Two-mode Dicke model of 5 + 4 qubits with a diamagnetic term and a direct dipole coupling

Qubits with Pauli matrices X, Y, Z form groups of N = 5 and 4, and Σₛ sums over group s. They couple to two untruncated modes through q = a + a†, q′ = b + b† and yₛ = ΣₛXᵢ/√Nₛ. In units of a's quantum,
H = a†a + 4b†b + 0.75Σ₁Zᵢ + 2Σ₂Zᵢ + 0.1q² + 0.6qy₁ + 0.2qy₂ − 0.5q′y₁ + 0.4q′y₂ + 0.25y₂².
Enclose the ground energy E over all spin sectors, and ⟨q²⟩.

Bounds and percentage ranges are rounded outwards (lower ends down, upper ends up), and product states' energies are rounded up. Gaps and percentage errors come from the printed numbers.

With |A|² = A†A, a†a = |a − a†|²/4 + q²/4 − 1/2, so the commuting coordinates x = (q, q′, y₁, y₂) have the potential xᵀKx/4, with K = [1.4, 0, 1.2, 0.4; 0, 4, −1, 0.8; 1.2, −1, 0, 0; 0.4, 0.8, 0, 1]. The qubits' splittings are Δ = 1.5, 4. If each group were an oscillator (Holstein–Primakoff), the squared frequencies would be the eigenvalues of diag(1, 4, 1.5, 4)(K + diag(0, 0, 1.5, 4)), so z⁴ − 39.65z³ + 435.51z² − 1026.184z + 137.8944 = 0 and z ≈ 0.143, 3.02, 14.6, 21.9. The unrounded roots estimate E as (Σ√z − 10.5)/2 − 11.75 ≈ −11.6924. A product state with ⟨X⟩ = 0, 0, and each mode in its best Gaussian state, gives E ≤ −11.4083. Ritz's method on 14880 permutation-symmetric states about it gives E ≤ −11.6538, a gain of C ≈ 0.246.

From below, subtract |A|²/4 for one operator A on each mode and each qubit, as if the ground state were a Gaussian in x.
For a: A = (a − a†) + 1.004q + 0.021q′ + 0.537y₁ + 0.072y₂. Its commutator leaves (1.004 − 1)/2 = 0.002.
For b: A = 2(b − b†) + 0.042q + 1.978q′ − 0.389y₁ + 0.192y₂. Its commutator leaves (3.956 − 4)/2 = −0.022.
For a qubit of group 1: A = −icY + 1.297(X − y₁/√5) + (0.606q − 0.219q′ + 1.112y₁ + 0.007y₂)/√5. Its own X has the weight 1.297 + (1.112 − 1.297)/5 = 1.26, so c = 1.5/1.26 ≈ 1.1905 makes the commutator supply 0.75Z. In the sum over the group, Σ(X − y/√N)² = N − y² and its cross terms cancel, so the group costs 5(c² + 1.297²)/4 ≤ 3.8744.
For a qubit of group 2: A = −icY + 1.945(X − y₂/√4) + (0.144q + 0.192q′ + 0.012y₁ + 2.176y₂)/√4. Its own X has the weight 1.945 + (2.176 − 1.945)/4 = 2.00275, so c = 4/2.00275 ≈ 1.99725, and the cost is 4(c² + 1.945²)/4 ≤ 7.7721.
Let W's rows be the linear forms in x that end each A. What is left of K is
K + diag(0, 0, 1.297², 1.945²) − WᵀW = [0.002248, 0.000906, 0.00159, 0.002062; 0.000906, 0.00225, −0.000611, 0.002453; 0.00159, −0.000611, 0.005831, 0.002128; 0.002062, 0.002453, 0.002128, 0.005952].
That is positive semidefinite, with the nonzero pivots 0.0022, 0.0019, 0.0039, 0.0019, so E ≥ 0.002 − 0.022 − 3.8744 − 7.7721 = −11.6665.

With more digits, and with parts of W left out:
restriction | lower bound | gap/C | time
no x in the modes' A (adiabatic) | −14.012 | 9.6 | 20 ms
W diagonal | −13.030 | 5.6 | 20 ms
no q or q′ in the qubits' A | −11.878 | 0.91 | 20 ms
no y in the modes' A | −11.907 | 1.0 | 20 ms
no restriction | −11.6624 | 0.035 | 20 ms
The oscillator estimate is too low by 12% to 16% of C.

Re-optimized squares give H + 0.05q² ≥ −11.5967 and H − 0.05q² ≥ −11.7445. Subtracting E ≤ −11.6538 and dividing shows 1.142 ≤ ⟨q²⟩ ≤ 1.814 in the ground state, where a's vacuum has 1.

With one thing changed, and C taken afresh in each row:
change | product state's ⟨X⟩ | its energy | oscillator estimate | E | gap/C
mode–qubit couplings × 0.25 | 0, 0 | −11.408392 | −11.433808 | [−11.430941, −11.430922] | 8.4e-4
× 0.5 | 0, 0 | −11.40839 | −11.47051 | [−11.46742, −11.46725] | 0.0029
× 0.75 | 0, 0 | −11.4083 | −11.5420 | [−11.5365, −11.5352] | 0.010
× 1.5 | 0.856, 0.074 | −12.254 | unstable | [−12.617, −12.434] | 1.0
× 2 | 0.958, 0.165 | −14.702 | unstable | [−15.020, −14.836] | 1.4
each N × 4 | 0, 0 | −46.6583 | −46.9424 | [−46.9326, −46.9277] | 0.018
each N × 20 | 0, 0 | −234.6583 | −234.9424 | [−234.9402, −234.9386] | 0.0057